Bottom of the lowest band, from local energies, in a simple cubic lattice with space group Pm3̄n

A particle in the infinite continuum has H = −∇² + V, where

V = −4 C₁ + 3 C₂
C₁ = cos 2x cos y − cos 2x cos z + cyclic
C₂ = cos 3x cos y + cos 3x cos z + cyclic

Lengths are in units of a/2π and energies of (2πħ/a)²/2m, for a cube of side a. Reciprocal vectors G = (h, j, l) have integer entries, and |G|² = h² + j² + l². Bound the least energy E₀, which is measured from V's mean. “+ cyclic” adds the two images, under x → y → z → x, of all the terms before it in its sum.

Bounds are rounded outwards (lower ones down, upper ones up). Percentages come from the printed numbers.

Term by term V ≥ −(4×6 + 3×6) = −42, and subdividing the cell proves V ≥ v = −22.1. To improve on E₀ ≥ −22.1, write H = (∇ + ∇S)†·(∇ + ∇S) + ε, with S real and periodic. Here ε = V + ∇²S − |∇S|² is the local energy of exp(−S). The first term is nonnegative and annihilates exp(−S), so min ε ≤ E₀ ≤ max ε (Barta).

Build S from C₁ and C₂. Each symmetrized wave C below has −∇²C = tC, so its coefficient in ∇Cᵢ·∇Cⱼ is that in CᵢCⱼ times (tᵢ + tⱼ − t)/2.

wave | t | size at most
C₁ | 5 | 6
C₂ | 10 | 6
C₃ = cos(x + y) + cos(x − y) + cyclic | 2 | 6
C₄ = cos 2x + cos 2y + cos 2z | 4 | 3
C₅ = cos 2x cos y cos z + cyclic | 6 | 3
C₆ = cos(2x + 2y) + cos(2x − 2y) + cyclic | 8 | 6
C₇ = cos 2x cos 2y cos 2z | 12 | 1
C₈ = cos 3x cos 2y − cos 3x cos 2z + cyclic | 13 | 6
C₉ = cos 3x cos 2y cos z + cos 3x cos y cos 2z + cyclic | 14 | 6
C₁₀ = cos 4x + cos 4y + cos 4z | 16 | 3
C₁₁ = cos 4x cos y − cos 4x cos z + cyclic | 17 | 6
C₁₂ = cos 4x cos y cos z + cyclic | 18 | 3
C₁₃ = cos(3x + 3y) + cos(3x − 3y) + cyclic | 18 | 6
C₁₄ = cos 4x cos 2y + cos 4x cos 2z + cyclic | 20 | 6
C₁₅ = cos 4x cos 2y cos z − cos 4x cos y cos 2z + cyclic | 21 | 6
C₁₆ = cos 3x cos 3y cos 2z + cyclic | 22 | 3
C₁₇ = cos 4x cos 3y − cos 4x cos 3z + cyclic | 25 | 6
C₁₈ = cos 4x cos 3y cos z + cos 4x cos y cos 3z + cyclic | 26 | 6
C₁₉ = cos 5x cos 2y − cos 5x cos 2z + cyclic | 29 | 6
C₂₀ = cos(4x + 4y) + cos(4x − 4y) + cyclic | 32 | 6
C₂₁ = cos 6x + cos 6y + cos 6z | 36 | 3
C₂₂ = cos 6x cos y cos z + cyclic | 38 | 3
C₂₃ = cos 6x cos 2y + cos 6x cos 2z + cyclic | 40 | 6

C₁² = 3/2 − (3/4) C₃ + (1/2) C₄ + 2 C₅ − (1/2) C₆ − (1/2) C₂ − 3 C₇ + C₉ + (1/2) C₁₀ − C₁₂ − (1/4) C₁₃ + (1/4) C₁₄, so |∇C₁|² = 15/2 − 3 C₃ + (3/2) C₄ + 4 C₅ − (1/2) C₆ + 3 C₇ − 2 C₉ − (3/2) C₁₀ + 4 C₁₂ + C₁₃ − (5/4) C₁₄
C₁C₂ = −(1/2) C₁ + (3/4) C₈ − (1/4) C₁₁ − (1/2) C₁₅ − (1/4) C₁₇ + (1/4) C₁₉, so ∇C₁·∇C₂ = −(5/2) C₁ + (3/4) C₈ + (1/4) C₁₁ + (3/2) C₁₅ + (5/4) C₁₇ − (7/4) C₁₉
C₂² = 3/2 + (1/2) C₃ + (1/2) C₄ + (1/4) C₆ + C₉ + (1/2) C₁₃ + (1/2) C₁₄ + C₁₆ + C₁₈ + (1/4) C₂₀ + (1/2) C₂₁ + C₂₂ + (1/4) C₂₃, so |∇C₂|² = 15 + (9/2) C₃ + 4 C₄ + (3/2) C₆ + 3 C₉ + (1/2) C₁₃ − C₁₆ − 3 C₁₈ − (3/2) C₂₀ − 4 C₂₁ − 9 C₂₂ − (5/2) C₂₃

For S = s₁C₁ + s₂C₂, ε has mean −7.5 s₁² − 15 s₂², and its terms include C₁ times −4 − 5 s₁ + 5 s₁s₂ and C₂ times 3 − 10 s₂.

The coefficients −0.8 and 0.3 would make ∇²S cancel V. Tuned for a term-by-term estimate, S = −0.18 C₁ + 0.15 C₂ gives
ε = −0.5805 − 3.235 C₁ + 1.5 C₂ − 0.00405 C₃ − 0.1386 C₄ − 0.1296 C₅ − 0.01755 C₆ − 0.0972 C₇ + 0.0405 C₈ − 0.0027 C₉ + 0.0486 C₁₀ + 0.0135 C₁₁ − 0.1296 C₁₂ − 0.04365 C₁₃ + 0.0405 C₁₄ + 0.081 C₁₅ + 0.0225 C₁₆ + 0.0675 C₁₇ + 0.0675 C₁₈ − 0.0945 C₁₉ + 0.03375 C₂₀ + 0.09 C₂₁ + 0.2025 C₂₂ + 0.05625 C₂₃.
The waves add up to at most 34.170 in size, so E₀ ≥ −34.76, which is no better than v.

Tuned for the true minimum, S = −0.4 C₁ + 0.23 C₂ gives
ε = −1.9935 − 2.46 C₁ + 0.7 C₂ + 0.24195 C₃ − 0.4516 C₄ − 0.64 C₅ + 0.00065 C₆ − 0.48 C₇ + 0.138 C₈ + 0.1613 C₉ + 0.24 C₁₀ + 0.046 C₁₁ − 0.64 C₁₂ − 0.18645 C₁₃ + 0.2 C₁₄ + 0.276 C₁₅ + 0.0529 C₁₆ + 0.23 C₁₇ + 0.1587 C₁₈ − 0.322 C₁₉ + 0.07935 C₂₀ + 0.2116 C₂₁ + 0.4761 C₂₂ + 0.13225 C₂₃.
Subdivision proves −10.89 ≤ ε ≤ 6.7 everywhere.

Since min ε is concave in S, it can be maximized numerically, and then proved by subdivision. The listed waves join S in order of their terms' sizes in the last ε above. The shortfall is measured from the upper end of −9.028 ≤ E₀ ≤ −9.027, which Ritz's method and a Schur complement give in 643 fully symmetric functions (the ground state is positive, so it has that symmetry).

waves in S | rounded coefficients of C₁, C₂ | E₀ ≥ | relative shortfall | time
C₁ and C₂ | −0.40, 0.22 | −10.87 | 20% | 4.3 s
+ C₅, C₁₉ | −0.45, 0.26 | −10.26 | 14% | 0.9 s
+ C₃, C₁₂, C₁₅ | −0.51, 0.13 | −9.83 | 8.9% | 0.96 s
+ C₄, C₁₃, C₁₄, C₁₇, C₂₂ | −0.54, 0.084 | −9.43 | 4.5% | 1.4 s

Add one wave to C₁ and C₂ and optimize again, for six of the 21 others. C₃ with a rounded coefficient of 0.36 gives E₀ ≥ −10.44 (removing 23% of the shortfall), C₅ with −0.086 gives −10.63 (13%), C₁₂ with −0.077 gives −10.42 (24%) and C₁₉ with −0.021 gives −10.26 (33%). C₁₅ and C₂₂ each remove little or nothing.

Second-order perturbation theory gives −4²×(3/2)/5 − 3²×(3/2)/10 ≈ −6.150, which is provably too high, by about 32% of |E₀|.